Do the charges −1, −1.1 and 1.1 bind at masses 1, 1/4 and 1/4?

In the 3D continuum (ħ = 1), three particles with masses 1, 1/4 and 1/4 and charges −1, −1.1 and 1.1 have
H = p₁²/2 + 2p₂² + 2p₃² + 1.1/r₁₂ − 1.1/r₁₃ − 1.21/r₂₃.
E is the bottom of the spectrum at zero total momentum, with no exchange symmetry imposed.

Final and intermediate bounds are rounded outwards (lower ones down, upper ones up), with their coefficients rounded in the safe direction. Percentages come from the printed numbers.

1. The threshold. The atom 13 has reduced mass 0.2 and energy −0.121 and the atom 23 has reduced mass 1/8 and energy −0.09150625, so binding means E < −0.121. Far away, particle 2 feels −0.11/r, which guarantees some binding but not how much.

2. One exponential. Any state's mean energy bounds E from above. Put r₁₂ = x + y, r₁₃ = x + z, r₂₃ = y + z, with volume r₁₂r₁₃r₂₃ dx dy dz. For the weight exp(−αx − βy − γz), let Π = αβγ. In units of 1/Π³, the overlap (the integral of 1) is 2(α + β + γ)(αβ + αγ + βγ) − 4Π, and the integral of 1/r₁₂ is 2α²β² + (α + β + γ)Π. By parts, ψ = e^(−F) has ⟨p²⟩ = ⟨∇²F⟩/2. Between two exponentials with exponents a, b and a′, b′ at a particle, its p² gives (a + b)(a′ + b′) − (ab′ + a′b)(1 − cos θ), with θ the angle there, and the integral of 1 − cos θ₁ is 4α²(β + γ). Take ψ = exp(−r₁₂/2 − 13r₁₃/2).
ψ² has (α, β, γ) = (14, 1, 13), Π = 182 and overlap 2·28·209 − 4·182 = 10976. 1/r₁₂ gives 2·14² + 5096 = 5488, 1/r₁₃ gives 2·182² + 5096 = 71344 and 1/r₂₃ gives 2·13² + 5096 = 5434.
Then p₁² gives (1/2)·5488 + (13/2)·71344 = 466480, p₂² gives (1/2)·5488 = 2744 and p₃² gives (13/2)·71344 = 463736. The kinetic energy is (1/2)·466480 + 2·2744 + 2·463736 = 1166200 and the net attraction is −1.1·5488 + 1.1·71344 + 1.21·5434 = 79016.74.
Multiplying the exponents by λ gives ⟨H⟩ ≤ 106.25λ² − 7.19904λ. At λ ≈ 0.03388, E ≤ −7.19904²/(4·106.25) ≤ −0.12194. That is 0.78% below −0.121.

3. Two exponentials. Take ψ = φ + 0.9χ, with φ = exp(2r₁₂ − 7r₁₃ − 7r₂₃) and χ = exp(−r₁₂ − 9r₁₃).
φ² has (α, β, γ) = (10, 10, 28), Π = 2800 and overlap 2·48·660 − 4·2800 = 52160. 1/r₁₂ gives 2·100² + 134400 = 154400, 1/r₁₃ gives 2·280² + 134400 = 291200 and 1/r₂₃ gives 2·280² + 134400 = 291200.
Then p₁² gives −2·154400 + 7·291200 = 1729600, p₂² gives −2·154400 + 7·291200 = 1729600 and p₃² gives 7·291200 + 7·291200 = 4076800. The kinetic energy is (1/2)·1729600 + 2·1729600 + 2·4076800 = 12477600 and the net attraction is −1.1·154400 + 1.1·291200 + 1.21·291200 = 502832.
φχ has (α, β, γ) = (15, 6, 23), Π = 2070 and overlap 2·44·573 − 4·2070 = 42144. 1/r₁₂ gives 2·90² + 91080 = 107280, 1/r₁₃ gives 2·345² + 91080 = 329130 and 1/r₂₃ gives 2·138² + 91080 = 129168. The three 1 − cos θ give 26100, 5472 and 44436.
Then p₁² gives 50·42144 + 11·26100 = 2394300, p₂² gives 5·42144 − 7·5472 = 172416 and p₃² gives 126·42144 − 63·44436 = 2510676. The kinetic energy is (1/2)·2394300 + 2·172416 + 2·2510676 = 6563334 and the net attraction is −1.1·107280 + 1.1·329130 + 1.21·129168 = 400328.28.
χ² has (α, β, γ) = (20, 2, 18), Π = 720 and overlap 2·40·436 − 4·720 = 32000. 1/r₁₂ gives 2·40² + 28800 = 32000, 1/r₁₃ gives 2·360² + 28800 = 288000 and 1/r₂₃ gives 2·36² + 28800 = 31392.
Then p₁² gives 32000 + 9·288000 = 2624000, p₂² gives 32000 and p₃² gives 9·288000 = 2592000. The kinetic energy is (1/2)·2624000 + 2·32000 + 2·2592000 = 6560000 and the net attraction is −1.1·32000 + 1.1·288000 + 1.21·31392 = 319584.32.
Relative to φ², the other two have the weights 1.8·(280/207)³ ≈ 4.454875 and 0.81·(35/9)³ = 1715/36. The sums are about 1764351 for the norm, 354227500 for the kinetic energy and 17510890 for the attraction.
Multiplying the exponents by λ gives ⟨H⟩ ≤ 200.770λ² − 9.92483λ. At λ ≈ 0.02472, E ≤ −9.92483²/(4·200.770) ≤ −0.12265.

Result: E ≤ −0.12265. The system is bound by at least 0.12265 − 0.121 = 0.00165, or about 1.4% of the atom's binding energy. A large basis gives −0.12373 (uncertified), so the proof finds about 60% of the binding.
Step 3's state has ⟨1/r₁₂⟩ ≤ 0.0303, ⟨1/r₁₃⟩ ≈ 0.217 and ⟨1/r₂₃⟩ ≈ 0.0331. So it stays below −0.121 while the coefficient of 1/r₁₂ is under 1.1 + 0.00165/0.0303 ≥ 1.154.

Second case. Three particles with masses 1, 1/4 and 1/4 and charges −1, −1.2 and 1.1 have
H = p₁²/2 + 2p₂² + 2p₃² + 1.2/r₁₂ − 1.1/r₁₃ − 1.32/r₂₃.

1. The threshold. The atom 13 has reduced mass 0.2 and energy −0.121 and the atom 23 has reduced mass 1/8 and energy −0.1089, so binding means E < −0.121. Far away, particle 2 feels −0.12/r, which guarantees some binding but not how much.

2. One exponential. Take ψ = exp(−r₁₂/2 − 7r₁₃ − r₂₃/2).
ψ² has (α, β, γ) = (15, 2, 15), Π = 450 and overlap 2·32·285 − 4·450 = 16440. 1/r₁₂ gives 2·30² + 14400 = 16200, 1/r₁₃ gives 2·225² + 14400 = 115650 and 1/r₂₃ gives 2·30² + 14400 = 16200.
Then p₁² gives (1/2)·16200 + 7·115650 = 817650, p₂² gives (1/2)·16200 + (1/2)·16200 = 16200 and p₃² gives 7·115650 + (1/2)·16200 = 817650. The kinetic energy is (1/2)·817650 + 2·16200 + 2·817650 = 2076525 and the net attraction is −1.2·16200 + 1.1·115650 + 1.32·16200 = 129159.
Multiplying the exponents by λ gives ⟨H⟩ ≤ 126.310λ² − 7.85638λ. At λ ≈ 0.03110, E ≤ −7.85638²/(4·126.310) ≤ −0.12216. That is 0.96% below −0.121.

3. Two exponentials. Take ψ = φ + 0.8χ, with φ = exp(−r₁₂ − 11r₁₃ − r₂₃) and χ = exp(2r₁₂ − 7r₁₃ − 10r₂₃).
φ² has (α, β, γ) = (24, 4, 24), Π = 2304 and overlap 2·52·768 − 4·2304 = 70656. 1/r₁₂ gives 2·96² + 119808 = 138240, 1/r₁₃ gives 2·576² + 119808 = 783360 and 1/r₂₃ gives 2·96² + 119808 = 138240.
Then p₁² gives 138240 + 11·783360 = 8755200, p₂² gives 138240 + 138240 = 276480 and p₃² gives 11·783360 + 138240 = 8755200. The kinetic energy is (1/2)·8755200 + 2·276480 + 2·8755200 = 22440960 and the net attraction is −1.2·138240 + 1.1·783360 + 1.32·138240 = 878284.8.
φχ has (α, β, γ) = (17, 10, 29), Π = 4930 and overlap 2·56·953 − 4·4930 = 87016. 1/r₁₂ gives 2·170² + 276080 = 333880, 1/r₁₃ gives 2·493² + 276080 = 762178 and 1/r₂₃ gives 2·290² + 276080 = 444280. The three 1 − cos θ give 45084, 18400 and 90828.
Then p₁² gives 60·87016 + 15·45084 = 5897220, p₂² gives 16·87016 − 8·18400 = 1245056 and p₃² gives 204·87016 − 117·90828 = 7124388. The kinetic energy is (1/2)·5897220 + 2·1245056 + 2·7124388 = 19687498 and the net attraction is −1.2·333880 + 1.1·762178 + 1.32·444280 = 1024189.4.
χ² has (α, β, γ) = (10, 16, 34), Π = 5440 and overlap 2·60·1044 − 4·5440 = 103520. 1/r₁₂ gives 2·160² + 326400 = 377600, 1/r₁₃ gives 2·340² + 326400 = 557600 and 1/r₂₃ gives 2·544² + 326400 = 918272.
Then p₁² gives −2·377600 + 7·557600 = 3148000, p₂² gives −2·377600 + 10·918272 = 8427520 and p₃² gives 7·557600 + 10·918272 = 13085920. The kinetic energy is (1/2)·3148000 + 2·8427520 + 2·13085920 = 44600880 and the net attraction is −1.2·377600 + 1.1·557600 + 1.32·918272 = 1372359.04.
Relative to φ², the other two have the weights 1.6·(1152/2465)³ ≈ 0.1633152 and 0.64·(36/85)³ ≈ 0.04862176. The sums are about 89900.36 for the norm, 27824800 for the kinetic energy and 1112277 for the attraction.
Multiplying the exponents by λ gives ⟨H⟩ ≤ 309.508λ² − 12.3723λ. At λ ≈ 0.01999, E ≤ −12.3723²/(4·309.508) ≤ −0.12364.

Result: E ≤ −0.12364. The system is bound by at least 0.12364 − 0.121 = 0.00264, or about 2.2% of the atom's binding energy. A large basis gives −0.12561 (uncertified), so the proof finds about 57% of the binding.
Step 3's state has ⟨1/r₁₂⟩ ≤ 0.0470, ⟨1/r₁₃⟩ ≈ 0.208 and ⟨1/r₂₃⟩ ≈ 0.0568. So it stays below −0.121 while the coefficient of 1/r₁₂ is under 1.2 + 0.00264/0.0470 ≥ 1.256.